# A lower bound that keeps the on-site repulsion, by freezing one spin at a time: one C–H σ bond and one C–N π bond of oxazole

Oxazole (C₃H₃NO, SMILES c1cocn1, with its heavy atoms numbered from the left). Bond lengths in Å: C4–N 1.29; C4–H8 1.07. We keep 4 electrons in 4 atom-centred combinations of RHF/6-31G orbitals, and freeze the other 32. They are 1 = sp(C4→H8), 2 = s(H8), 3 = p(C4), 4 = p(N). Only the Coulomb integrals (pp|qq) and the larger exchange integrals (pq|pq) are kept, and the mean field of the others is included in h.

H = Σ h_pq E_pq + ½ Σ (pq|rs) (E_pq E_rs − δ_qr E_ps), where E_pq = a†_p↑ a_q↑ + a†_p↓ a_q↓. It is defined by these rounded integrals, in units of 5 millihartree, with h_pq = h_qp and (pq|rs) = (qp|rs) = (rs|pq). Any others are zero.
h11 = −388, h22 = −291, h33 = −331, h44 = −285, h12 = −87, h34 = −37
(11|11) = 169, (11|22) = 102, (11|33) = 119, (11|44) = 64, (22|22) = 164, (22|33) = 73, (22|44) = 46, (33|33) = 113, (33|44) = 68, (44|44) = 133
(13|13) = 14

Proved bounds are rounded outwards, gaps and percentages come from the printed bounds, and a number after “at most” is rounded up. Means, estimates and other approximate numbers below are rounded one at a time, so a list of them can miss its exact total in the last digit, and one that shows as zero may just be small.

The aim is to bound the lowest energy E of 4 electrons from below, by an argument whose matrices have only one row for each orbital. Write n1 = E_11, T12 = E_12 + E_21 and so on, and |A|² = A†A.

## A trial state

For an upper bound use a Gutzwiller state ψ. Start from the determinant with these molecular orbitals, given as unnormalized combinations of orbitals 1 to 4:
two electrons in each of (5, 4, 0, 0) and (0, 0, 4, 5)
Expand it in occupations of the original orbitals, and multiply each term by g_p for every doubly occupied p, with g = (0.8, 0.8, 0.7, 0.7).
Summing exactly over its 16 determinants gives, for the occupations and the main hops,
⟨n1⟩ ≈ 1.17, ⟨n2⟩ ≈ 0.83, ⟨n3⟩ ≈ 0.85, ⟨n4⟩ ≈ 1.15, ⟨T12⟩ ≈ 1.92, ⟨T13⟩ ≈ 0.00, ⟨T34⟩ ≈ 1.86
The one-electron part of H has the mean −1541.40 and the repulsion 511.17, both rounded up, so E ≤ −1030.23.

## Dropping the fluctuations

Measure the charges from round values near their means, δn = n − (1.2, 0.8, 0.9, 1.1), and let W = ½ Σ (pp|qq) δn_p δn_q, summed over all p and q. Each exchange integral contributes ½ (pq|pq)(T_pq² − n_p − n_q) to H. Centre its square in the same way, and let
X = 7 T13²
Then
H − W − X = −771.67 − 17.6 n1 − 3.1 n2 − 16.8 n3 − 30.4 n4 − 87 T12 − 37 T34
Call the matrix of this one-electron operator F. Its eigenvalues, rounded down and checked exactly, are −97.66, −61.22, 14.01 and 76.95. The Coulomb matrix (pp|qq) is positive definite, so dropping W and X and filling the lowest levels gives Onsager's bound, E ≥ −771.67 − 2·97.66 − 2·61.22 = −1089.43.

That is about 59.20 below the upper bound, and ⟨W⟩ in ψ accounts for 43.03 of it, because hopping keeps the charges fluctuating:
⟨δn1²⟩ ≈ 0.38, ⟨δn2²⟩ ≈ 0.38, ⟨δn3²⟩ ≈ 0.33, ⟨δn4²⟩ ≈ 0.33

## How much on-site repulsion can be kept

The next argument can handle on-site terms ½ u_p δn_p², so take as much of them out of W as leaves the rest a sum of squares. Then Σ u_p c_p² can't exceed Σ (pp|qq) c_p c_q for any charges c that add up to zero. The tightest limits from moving one charge between two orbitals, along with the tightest for each orbital, are
u1 + u2 ≤ 129, u1 + u3 ≤ 44, u3 + u4 ≤ 110
W is smallest on a pattern of charges near c = (−3, 0, 4, −1), which gives the limit 9 u1 + 16 u3 + u4 ≤ 446.
Each unit of u_p gains about ½ ⟨δn_p²⟩, and the estimates here use unrounded values. Equal values can go up to about 17.0, for an estimated gain of 12.2. By this estimate, it is better to spend where the fluctuation is largest for its coefficient in these limits. Within the limits from every possible c, we maximize a weighted sum of the √(u_p + ū), where ū is the limit for equal values. We try weighting by the fluctuations, and then by how fast each u_p raises the next argument's bound, and keep the u with the higher bound. Tuning numerically gives
u = (12, 90, 6, 68), with an estimated gain of 31.8.
With these values, the rest of W is smallest on a pattern of charges near c = (−1, 1, 1, −1), which gives the limit u1 + u2 + u3 + u4 ≤ 183.
The δn add up to zero, so eliminate δn4 from W′ = W − ½ Σ u_p δn_p² and complete the square in each of the others in turn. The weights are about 47, 6.2 and 1.3, all positive, so W′ ≥ 0, and dropping it leaves a Hubbard model.

## Freezing one spin at a time

Let z_p = n_p − 1 and s_pσ = 2 a†_pσ a_pσ − 1, which is ±1. Then ½ u_p z_p² = Δ_p (1 + s_p↑ s_p↓), with Δ = u/4. Following Langer and Mattis, give half of this interaction to each spin. The up electrons then move in a potential ±Δ_p that the down electrons set:
K↑ = Σ M_pq (a†_p↑ a_q↑ − ½ δ_pq), with M_pq = f_pq + δ_pq Δ_p s_p↓,
and likewise for K↓. Off the diagonal, f = F. On it, f_pp = F_pp − u_p z̄_p − μ − v_p, where z̄ = z − δn is roughly the mean of z, and μ is a chemical potential, which is tuned, and usually puts zero between the filled and empty eigenvalues of f, or near a half-filled one. The terms v_p z_p are held back to cancel ones that the squares will produce, so v is adjusted to match those, both before and after the squares are rounded. Take
Δ = (3, 22.5, 1.5, 17)
z̄ = (0.2, −0.2, −0.1, 0.1)
μ = −19
v = (−0.6, 3.3, 0.4, −3.1)
Then f has the diagonal (−0.4, 30.6, 2.4, −15.1). The constant gains tr F + Σ Δ + ½ Σ u z̄² + μ Σ z, and becomes −771.67 − 67.9 + 44 + 2.41 = −793.16. So
H ≥ K↑ + K↓ − 793.16 − 0.6 z1 + 3.3 z2 + 0.4 z3 − 3.1 z4

For two vectors χ and φ, let C = Σ χ_p a_p↑ and B = Σ (Mφ)_p a_p↑. The s_p↓ commute with every a_q↑, so B†B + BB† is just |Mφ|², and the terms with six fermion operators cancel between these two squares:
|wC + B|² + |wC† − B†|² = w² |χ|² + |Mφ|² + w ([C†, B] + [B†, C])
If the χ and φ run over dual bases, the commutators add up to 4K↑. Since s² = 1, |Mφ|² = φ·Qφ + 2 Σ Δ_p φ_p (fφ)_p s_p↓, where Q = f² + Δ². So, dividing by 4w and adding the two spins,
K↑ + K↓ ≥ −Σ (w |χ|² + φ·Qφ/w)/2 − Σ r_p z_p, with r_p = Δ_p Σ φ_p (fφ)_p/w,
where the unlabelled sums run over the basis, and each member has its own w > 0. Call the first sum the cost. The lower triangle of Q, rounded, is
1: 7578
2: −2627, 9012
3: 0, 0, 1377
4: 0, 0, 470, 1886

## Choosing the basis

The simplest choice makes χ = φ each orbital in turn, with w = √Q_pp. The cost is then about 87.1 + 94.9 + 37.1 + 43.4 = 262.5, which would give about −1055.7 if the terms in z still cancelled. That wastes the off-diagonal part of Q. Replacing the basis vector φ⁽ᵏ⁾ by φ⁽ᵏ⁾ − x φ⁽ʲ⁾, and χ⁽ʲ⁾ by χ⁽ʲ⁾ + x χ⁽ᵏ⁾, keeps the bases dual. To second order it is best at x = Q_jk/(w_j (w_j + w_k)), where it gains Q_jk²/(2 w_j w_k (w_j + w_k)). These are the pairs with a Q_jk that is not rounded to zero, or the twelve largest if there are more, worked out from the unrounded Q.

| j, k | x | estimated gain |
| --- | --- | --- |
| 1, 2 | −0.17 | 2.30 |
| 3, 4 | 0.16 | 0.85 |

No basis can bring the cost below the trace of √Q, which is about 259.3. That is reached when Σ w χχᵀ = √Q, so take the χ from completing squares in √Q, which to first order gives the x above. We choose the basis before the last adjustment of v, and so with a Q slightly different from the one shown. The dual vectors φ form a triangular matrix. Round it to one decimal, move entries below its diagonal by 0.1 where that lowers the cost, and drop those that gain almost nothing. The χ are then the exact duals of the φ, and are shown rounded. Each w is near √(φ·Qφ/|χ|²), and each cost (w |χ|² + φ·Qφ/w)/2 is rounded up.

| φ | χ | φ·Qφ | w | cost |
| --- | --- | --- | --- | --- |
| (1, 0, 0, 0) | (1, −0.2, 0, 0) | 7578 | 85 | 88.78 |
| (0.2, 1, 0, 0) | (0, 1, 0, 0) | 8264 | 91 | 90.91 |
| (0, 0, 1, 0) | (0, 0, 1, 0.2) | 1377 | 36 | 37.85 |
| (0, 0, −0.2, 1) | (0, 0, 0, 1) | 1753.1 | 42 | 41.88 |

They give r ≈ (−0.59, 3.26, 0.37, −3.12). Since |z_p| ≤ 1, what is left of Σ (v_p − r_p) z_p is at least −0.1. Hence
E ≥ −793.16 − 88.78 − 90.91 − 37.85 − 41.88 − 0.1 = −1052.68
which closes 62% of the gap between Onsager's bound and the upper bound.

## Where the slack is

The lower bound is at most 22.45 below the upper bound. Evaluating each nonnegative part in ψ shows where that slack lies.

| part | slack |
| --- | --- |
| W′, the repulsion that was dropped | 11.18 |
| X, the exchange squares | 7.18 |
| the squares of the first row | 1.43 |
| the squares of the second row | 0.42 |
| the squares of the third row | 1.84 |
| the squares of the fourth row | 0.29 |
| rounding, and the leftover terms in z | 0.11 |

## Result

So −1052.68 ≤ E ≤ −1030.23 is proved for this Hamiltonian. The window is 22.45 wide (about 112 millihartree). Diagonalizing in floating point gives E ≈ −1030.91, which isn't part of the proof.

# The same method for one C–H σ bond and one C–N π bond of oxazole with its C4–H8 bond stretched to 1.25 Å

Oxazole (C₃H₃NO, SMILES c1cocn1, with its heavy atoms numbered from the left), with its C4–H8 bond stretched from 1.07 to 1.25 Å. Bond lengths in Å: C4–N 1.29. We keep 4 electrons in 4 atom-centred combinations of RHF/6-31G orbitals, and freeze the other 32. They are 1 = sp(C4→H8), 2 = s(H8), 3 = p(C4), 4 = p(N). Only the Coulomb integrals (pp|qq) and the larger exchange integrals (pq|pq) are kept, and the mean field of the others is included in h.

H = Σ h_pq E_pq + ½ Σ (pq|rs) (E_pq E_rs − δ_qr E_ps), where E_pq = a†_p↑ a_q↑ + a†_p↓ a_q↓. It is defined by these rounded integrals, in units of 5 millihartree, with h_pq = h_qp and (pq|rs) = (qp|rs) = (rs|pq). Any others are zero.
h11 = −379, h22 = −285, h33 = −322, h44 = −282, h12 = −66, h34 = −37
(11|11) = 162, (11|22) = 93, (11|33) = 116, (11|44) = 63, (22|22) = 155, (22|33) = 67, (22|44) = 44, (33|33) = 113, (33|44) = 68, (44|44) = 133
(13|13) = 14

The aim is to bound the lowest energy E of 4 electrons from below, by an argument whose matrices have only one row for each orbital.

## A trial state

For an upper bound use a Gutzwiller state ψ. Start from the determinant with these molecular orbitals, given as unnormalized combinations of orbitals 1 to 4:
two electrons in each of (5, 4, 0, 0) and (0, 0, 4, 5)
Expand it in occupations of the original orbitals, and multiply each term by g_p for every doubly occupied p, with g = (0.8, 0.8, 0.7, 0.7).
Summing exactly over its 16 determinants gives, for the occupations and the main hops,
⟨n1⟩ ≈ 1.17, ⟨n2⟩ ≈ 0.83, ⟨n3⟩ ≈ 0.85, ⟨n4⟩ ≈ 1.15, ⟨T12⟩ ≈ 1.92, ⟨T13⟩ ≈ 0.00, ⟨T34⟩ ≈ 1.86
The one-electron part of H has the mean −1474.359 and the repulsion 492.279, both rounded up, so E ≤ −982.08.

## Dropping the fluctuations

Measure the charges from round values near their means, δn = n − (1.2, 0.8, 0.9, 1.1), and let W = ½ Σ (pp|qq) δn_p δn_q, summed over all p and q. Each exchange integral contributes ½ (pq|pq)(T_pq² − n_p − n_q) to H. Centre its square in the same way, and let
X = 7 T13²
Then
H − W − X = −744.47 − 24.5 n1 − 18.2 n2 − 16.2 n3 − 30.2 n4 − 66 T12 − 37 T34
Its eigenvalues, rounded down and checked exactly, are −87.43, −60.86, 14.45 and 44.72. The Coulomb matrix (pp|qq) is positive definite, so dropping W and X and filling the lowest levels gives Onsager's bound, E ≥ −744.47 − 2·87.43 − 2·60.86 = −1041.05.

That is about 58.97 below the upper bound, and ⟨W⟩ in ψ accounts for 43.41 of it, because hopping keeps the charges fluctuating:
⟨δn1²⟩ ≈ 0.38, ⟨δn2²⟩ ≈ 0.38, ⟨δn3²⟩ ≈ 0.33, ⟨δn4²⟩ ≈ 0.33

## How much on-site repulsion can be kept

The next argument can handle on-site terms ½ u_p δn_p², so take as much of them out of W as leaves the rest a sum of squares. Then Σ u_p c_p² can't exceed Σ (pp|qq) c_p c_q for any charges c that add up to zero. The tightest limits from moving one charge between two orbitals, along with the tightest for each orbital, are
u1 + u2 ≤ 131, u1 + u3 ≤ 43, u3 + u4 ≤ 110
W is smallest on a pattern of charges near c = (−3, 0, 4, −1), which gives the limit 9 u1 + 16 u3 + u4 ≤ 449.
Equal values can go up to about 17.1, for an estimated gain of 12.2. Tuning numerically gives
u = (12, 90, 6, 66), with an estimated gain of 31.5.
With these values, the rest of W is smallest on a pattern of charges near c = (1, −1, −1, 1), which gives the limit u1 + u2 + u3 + u4 ≤ 181.
The δn add up to zero, so eliminate δn4 from W′ = W − ½ Σ u_p δn_p² and complete the square in each of the others in turn. The weights are about 46, 6.6 and 1.5, all positive, so W′ ≥ 0, and dropping it leaves a Hubbard model.

## Freezing one spin at a time

Take
Δ = (3, 22.5, 1.5, 16.5)
z̄ = (0.2, −0.2, −0.1, 0.1)
μ = −20
v = (−0.6, 3.2, 0.3, −3.7)
Then f has the diagonal (−6.3, 16.6, 4.1, −13.1). The constant gains tr F + Σ Δ + ½ Σ u z̄² + μ Σ z, and becomes −744.47 − 89.1 + 43.5 + 2.4 = −787.67. So
H ≥ K↑ + K↓ − 787.67 − 0.6 z1 + 3.2 z2 + 0.3 z3 − 3.7 z4

The lower triangle of Q, rounded, is
1: 4405
2: −680, 5138
3: 0, 0, 1388
4: 0, 0, 333, 1813

## Choosing the basis

The simplest choice makes χ = φ each orbital in turn, with w = √Q_pp. The cost is then about 66.4 + 71.7 + 37.3 + 42.6 = 218.0, which would give about −1005.7 if the terms in z still cancelled. That wastes the off-diagonal part of Q. These are the pairs with a Q_jk that is not rounded to zero, or the twelve largest if there are more, worked out from the unrounded Q.

| j, k | x | estimated gain |
| --- | --- | --- |
| 1, 2 | −0.07 | 0.35 |
| 3, 4 | 0.11 | 0.44 |

No basis can bring the cost below the trace of √Q, which is about 217.1. That is reached when Σ w χχᵀ = √Q, so take the χ from completing squares in √Q, which to first order gives the x above.

| φ | χ | φ·Qφ | w | cost |
| --- | --- | --- | --- | --- |
| (1, 0, 0, 0) | (1, −0.1, 0, 0) | 4404.7 | 66 | 66.7 |
| (0.1, 1, 0, 0) | (0, 1, 0, 0) | 5046 | 71 | 71.04 |
| (0, 0, 1, 0) | (0, 0, 1, 0.1) | 1388 | 37 | 37.45 |
| (0, 0, −0.1, 1) | (0, 0, 0, 1) | 1760 | 42 | 41.96 |

They give r ≈ (−0.5679, 3.1690, 0.2998, −3.6929). Since |z_p| ≤ 1, what is left of Σ (v_p − r_p) z_p is at least −0.08. Hence
E ≥ −787.67 − 66.7 − 71.04 − 37.45 − 41.96 − 0.08 = −1004.9
which closes 61% of the gap between Onsager's bound and the upper bound.

## Where the slack is

The lower bound is at most 22.82 below the upper bound.

| part | slack |
| --- | --- |
| W′, the repulsion that was dropped | 11.90 |
| X, the exchange squares | 7.18 |
| the squares of the first row | 0.95 |
| the squares of the second row | 0.78 |
| the squares of the third row | 1.69 |
| the squares of the fourth row | 0.24 |
| rounding, and the leftover terms in z | 0.09 |
| rounding of the total and of the rows above | −0.01 |

## Result

So −1004.90 ≤ E ≤ −982.08 is proved for this Hamiltonian. The window is 22.82 wide (about 114 millihartree). Diagonalizing in floating point gives E ≈ −982.81, which isn't part of the proof.

# The same method for one C–H σ bond and one C–N π bond of oxazole with its C4–H8 bond stretched to 2.50 Å

Oxazole (C₃H₃NO, SMILES c1cocn1, with its heavy atoms numbered from the left), with its C4–H8 bond stretched from 1.07 to 2.50 Å. Bond lengths in Å: C4–N 1.29. We keep 4 electrons in 4 atom-centred combinations of RHF/6-31G orbitals, and freeze the other 32. They are 1 = sp(C4→H8), 2 = s(H8), 3 = p(C4), 4 = p(N). Only the Coulomb integrals (pp|qq) and the larger exchange integrals (pq|pq) are kept, and the mean field of the others is included in h.

H = Σ h_pq E_pq + ½ Σ (pq|rs) (E_pq E_rs − δ_qr E_ps), where E_pq = a†_p↑ a_q↑ + a†_p↓ a_q↓. It is defined by these rounded integrals, in units of 5 millihartree, with h_pq = h_qp and (pq|rs) = (qp|rs) = (rs|pq). Any others are zero.
h11 = −325, h22 = −224, h33 = −289, h44 = −274, h12 = −16, h34 = −37
(11|11) = 135, (11|22) = 53, (11|33) = 105, (11|44) = 59, (22|22) = 120, (22|33) = 42, (22|44) = 33, (33|33) = 114, (33|44) = 68, (44|44) = 133
(13|13) = 12

The aim is to bound the lowest energy E of 4 electrons from below, by an argument whose matrices have only one row for each orbital.

## A trial state

For an upper bound use a Gutzwiller state ψ. Start from the determinant with these molecular orbitals, given as unnormalized combinations of orbitals 1 to 4:
two electrons in each of (5, 4, 0, 0) and (0, 0, 4, 5)
Expand it in occupations of the original orbitals, and multiply each term by g_p for every doubly occupied p, with g = (0.4, 0.4, 0.7, 0.7).
Summing exactly over its 16 determinants gives, for the occupations and the main hops,
⟨n1⟩ ≈ 1.06, ⟨n2⟩ ≈ 0.94, ⟨n3⟩ ≈ 0.85, ⟨n4⟩ ≈ 1.15, ⟨T12⟩ ≈ 1.39, ⟨T13⟩ ≈ 0.00, ⟨T34⟩ ≈ 1.86
The one-electron part of H has the mean −1207.41 and the repulsion 384.21, both rounded up, so E ≤ −823.20.

## Dropping the fluctuations

Measure the charges from round values near their means, δn = n − (1.1, 0.9, 0.9, 1.1), and let W = ½ Σ (pp|qq) δn_p δn_q, summed over all p and q. Each exchange integral contributes ½ (pq|pq)(T_pq² − n_p − n_q) to H. Centre its square in the same way, and let
X = 6 T13²
Then
H − W − X = −618.73 − 42.9 n1 − 43.6 n2 − 21.3 n3 − 38.4 n4 − 16 T12 − 37 T34
Its eigenvalues, rounded down and checked exactly, are −67.83, −59.26, −27.25 and 8.12. The Coulomb matrix (pp|qq) is positive definite, so dropping W and X and filling the lowest levels gives Onsager's bound, E ≥ −618.73 − 2·67.83 − 2·59.26 = −872.91.

That is about 49.71 below the upper bound, and ⟨W⟩ in ψ accounts for 29.41 of it, because hopping keeps the charges fluctuating:
⟨δn1²⟩ ≈ 0.15, ⟨δn2²⟩ ≈ 0.15, ⟨δn3²⟩ ≈ 0.33, ⟨δn4²⟩ ≈ 0.33

## How much on-site repulsion can be kept

The next argument can handle on-site terms ½ u_p δn_p², so take as much of them out of W as leaves the rest a sum of squares. Then Σ u_p c_p² can't exceed Σ (pp|qq) c_p c_q for any charges c that add up to zero. The tightest limits from moving one charge between two orbitals, along with the tightest for each orbital, are
u1 + u2 ≤ 149, u1 + u3 ≤ 39, u3 + u4 ≤ 111
W is smallest on a pattern of charges near c = (−3, 0, 4, −1), which gives the limit 9 u1 + 16 u3 + u4 ≤ 462.
Equal values can go up to about 17.3, for an estimated gain of 8.3. Tuning numerically gives
u = (26, 52, 2, 80), with an estimated gain of 19.3.
With these values, the rest of W is smallest on a pattern of charges near c = (−2, 1, 2, −1), which gives the limit 4 u1 + u2 + 4 u3 + u4 ≤ 263.
The δn add up to zero, so eliminate δn4 from W′ = W − ½ Σ u_p δn_p² and complete the square in each of the others in turn. The weights are about 22, 25 and 1.1, all positive, so W′ ≥ 0, and dropping it leaves a Hubbard model.

## Freezing one spin at a time

Take
Δ = (6.5, 13, 0.5, 20)
z̄ = (0.1, −0.1, −0.1, 0.1)
μ = −39
v = (−1.4, 0.9, 0.1, −4.9)
Then f has the diagonal (−5.1, −0.3, 17.8, −2.5). The constant gains tr F + Σ Δ + ½ Σ u z̄² + μ Σ z, and becomes −618.73 − 146.2 + 40 + 0.8 = −724.13. So
H ≥ K↑ + K↓ − 724.13 − 1.4 z1 + 0.9 z2 + 0.1 z3 − 4.9 z4

The lower triangle of Q, rounded, is
1: 324
2: 86, 425
3: 0, 0, 1686
4: 0, 0, −566, 1775

## Choosing the basis

The simplest choice makes χ = φ each orbital in turn, with w = √Q_pp. The cost is then about 18.0 + 20.6 + 41.1 + 42.1 = 121.8, which would give about −845.9 if the terms in z still cancelled. That wastes the off-diagonal part of Q. These are the pairs with a Q_jk that is not rounded to zero, or the twelve largest if there are more, worked out from the unrounded Q.

| j, k | x | estimated gain |
| --- | --- | --- |
| 1, 2 | 0.12 | 0.26 |
| 3, 4 | −0.17 | 1.11 |

No basis can bring the cost below the trace of √Q, which is about 120.4. That is reached when Σ w χχᵀ = √Q, so take the χ from completing squares in √Q, which to first order gives the x above.

| φ | χ | φ·Qφ | w | cost |
| --- | --- | --- | --- | --- |
| (1, 0, 0, 0) | (1, 0.1, 0, 0) | 324.3 | 18 | 18.1 |
| (−0.1, 1, 0, 0) | (0, 1, 0, 0) | 411 | 20 | 20.28 |
| (0, 0, 1, 0) | (0, 0, 1, −0.2) | 1686 | 40 | 41.88 |
| (0, 0, 0.2, 1) | (0, 0, 0, 1) | 1616.3 | 40 | 40.21 |

They give r ≈ (−1.338, 0.845, 0.139, −4.950). Since |z_p| ≤ 1, what is left of Σ (v_p − r_p) z_p is at least −0.21. Hence
E ≥ −724.13 − 18.1 − 20.28 − 41.88 − 40.21 − 0.21 = −844.81
which closes 57% of the gap between Onsager's bound and the upper bound.

## Where the slack is

The lower bound is at most 21.61 below the upper bound.

| part | slack |
| --- | --- |
| W′, the repulsion that was dropped | 10.09 |
| X, the exchange squares | 6.06 |
| the squares of the first row | 1.80 |
| the squares of the second row | 0.17 |
| the squares of the third row | 2.38 |
| the squares of the fourth row | 0.87 |
| rounding, and the leftover terms in z | 0.23 |
| rounding of the total and of the rows above | 0.01 |

## Result

So −844.81 ≤ E ≤ −823.20 is proved for this Hamiltonian. The window is 21.61 wide (about 108 millihartree). Diagonalizing in floating point gives E ≈ −824.33, which isn't part of the proof.